Partition function of an Ising spin glass on a small-world ring

Spins σ = ±1 on sites a to k have H = −ΣJσσ′ over 17 bonds.
J = 1: gi
J = −1: aj, cf, ef, jk
J = 2: ab, ak, bg, cd, ek, fg, hi, ij
J = −2: bc, de, dh, gh
Bound ln Z at kT = 3.

Bounds are rounded outwards (lower ones down, upper ones up), and the gaps between them come from the printed numbers.

As a trial state, keep only the tree ab, ak, bc, bg, de, dh, ek, fg, hi, ij. Correlations multiply along it, with t₁ = tanh(1/3) = 0.3215 and t₂ = tanh(2/3) = 0.5828, so the other bonds' J⟨σσ⟩ are: aj via kedhi, −t₂⁶; cd via bake, 2t₂⁵; cf via bg, t₂³; ef via kabg, −t₂⁵; gh via baked, −2t₂⁶; gi via bakedh, t₂⁷; jk via ihde, −t₂⁵. Gibbs–Bogoliubov adds (t₂³ − 3t₂⁶ + t₂⁷)/T to 11 ln 2 + 10 ln cosh(2/3), so ln Z ≥ 9.733. Retuning the tree's correlations gives 9.754, with bc moving most, to −0.71.

If a random tree contains each bond with probability ρ, then H is the mean of tree models with couplings J/ρ, and convexity bounds ln Z from above. With the two trees
ab, aj, bc, cf, de, dh, ef, fg, hi, jk
ab, ak, bg, cd, dh, ek, fg, gh, gi, ij
equally likely, ln Z ≤ 11 ln 2 + (11/2) ln cosh(2/3) + (9/2) ln cosh(4/3) ≤ 11.949. Weighting all spanning trees by Π|J| makes ρ = |J| times the effective resistance: it runs from about 0.38 on gi to about 0.73 on ij. The unrounded values give 11.746.

Any n sites can hold Σρ ≤ n − 1, and within that limit the best ρ evens out |J|/ρ. The densest part is the whole graph, with Σ|J| = 29 for ten tree bonds. So ln Z ≤ 11 ln 2 + 10 ln cosh(29/30) ≤ 11.711, whatever the signs.

Splitting Z by the relative signs of some spins merges them into one, which feels the sum of their fields. Each line bounds one branch's ln Z with its own best ρ, after any constant ΣJσσ′/T among the merged spins.
g = i: field 2b + 2f + 2j; 1/3 + 10 ln 2 + 8 ln cosh(11/12) + ln cosh(2/3) ≤ 10.44698
g = −i: field 2b + 2f − 4h − 2j; −1/3 + 10 ln 2 + ln cosh(4/3) + 8 ln cosh(1) ≤ 10.77575
g = i = a: field 4b + 2f + j + 2k; 1/3 + 9 ln 2 + ln cosh(4/3) + 5 ln cosh(14/15) + 2 ln cosh(2/3) ≤ 9.614
g = i = −a: field 2f + 3j − 2k; 1/3 + 9 ln 2 + 2 ln cosh(1) + 4 ln cosh(5/6) + 2 ln cosh(2/3) ≤ 9.107
g = −i = a: field 4b + 2f − 4h − 3j + 2k; −1/3 + 9 ln 2 + 2 ln cosh(4/3) + 6 ln cosh(10/9) ≤ 10.445
g = −i = −a: field 2f − 4h − j − 2k; −1/3 + 9 ln 2 + ln cosh(4/3) + 5 ln cosh(14/15) + 2 ln cosh(2/3) ≤ 8.948
g = i = a = e: field 4b − 2d + f + j + 4k; 1/3 + 8 ln 2 + 2 ln cosh(4/3) + 2 ln cosh(1) + 3 ln cosh(2/3) ≤ 8.784
g = i = a = −e: field 4b + 2d + 3f + j; 1/3 + 8 ln 2 + ln cosh(4/3) + 3 ln cosh(10/9) + ln cosh(2/3) + 2 ln cosh(1/3) ≤ 8.466
g = i = −a = e: field −2d + f + 3j; 1/3 + 8 ln 2 + ln cosh(1) + 5 ln cosh(2/3) + ln cosh(1/3) ≤ 7.405
g = i = −a = −e: field 2d + 3f + 3j − 4k; 1/3 + 8 ln 2 + 2 ln cosh(4/3) + ln cosh(1) + 2 ln cosh(5/6) + 2 ln cosh(2/3) ≤ 8.769
g = −i = a = e: field 4b − 2d + f − 4h − 3j + 4k; −1/3 + 8 ln 2 + 6 ln cosh(4/3) + ln cosh(2/3) ≤ 9.664
g = −i = a = −e: field 4b + 2d + 3f − 4h − 3j; −1/3 + 8 ln 2 + 5 ln cosh(4/3) + ln cosh(1) + ln cosh(1/3) ≤ 9.237
g = −i = −a = e: field −2d + f − 4h − j; −1/3 + 8 ln 2 + 2 ln cosh(4/3) + 3 ln cosh(2/3) + 2 ln cosh(1/3) ≤ 7.359
g = −i = −a = −e: field 2d + 3f − 4h − j − 4k; −1/3 + 8 ln 2 + 3 ln cosh(4/3) + 2 ln cosh(1) + 2 ln cosh(2/3) ≤ 8.617
The table sums Z over these branches and those of further splits, giving each its own retuned tree for the lower bound. The spins are picked greedily for the upper bound, in an untimed search. Gaps are relative to ln Z − 11 ln 2, which by enumeration is 2.627.
spins merged | ln Z ≥ | ln Z ≤ | gap | time
gi | 9.864 | 11.318 | 55% | 0.1 s
gia | 10.066 | 11.099 | 39% | 0.2 s
giae | 10.172 | 10.868 | 26% | 0.2 s
giaec | 10.239 | 10.582 | 13% | 0.3 s
giaecd | 10.247 | 10.321 | 2.8% | 0.4 s
giaecdj | 10.252 | 10.253 | 0.038% | 0.1 s

Of two rings of 3 bonds, ghi is frustrated; of two rings of 4 bonds, cdef is frustrated. Enumeration gives the levels −21 (×2), −19 (×8), −17 (×18), −15 (×32), … and ln Z = 10.252. Bethe's choice ρ = 1 gives 10.387, which the bounds already show to be too high. At other temperatures, without branching, ln Z is bounded as follows.
T | tree ≥ | exact | reweighted ≤
12 | 7.76 | 7.81 | 7.92
6 | 8.17 | 8.34 | 8.75
3/2 | 15.35 | 15.84 | 20.24
3/4 | 28.85 | 28.98 | 39.37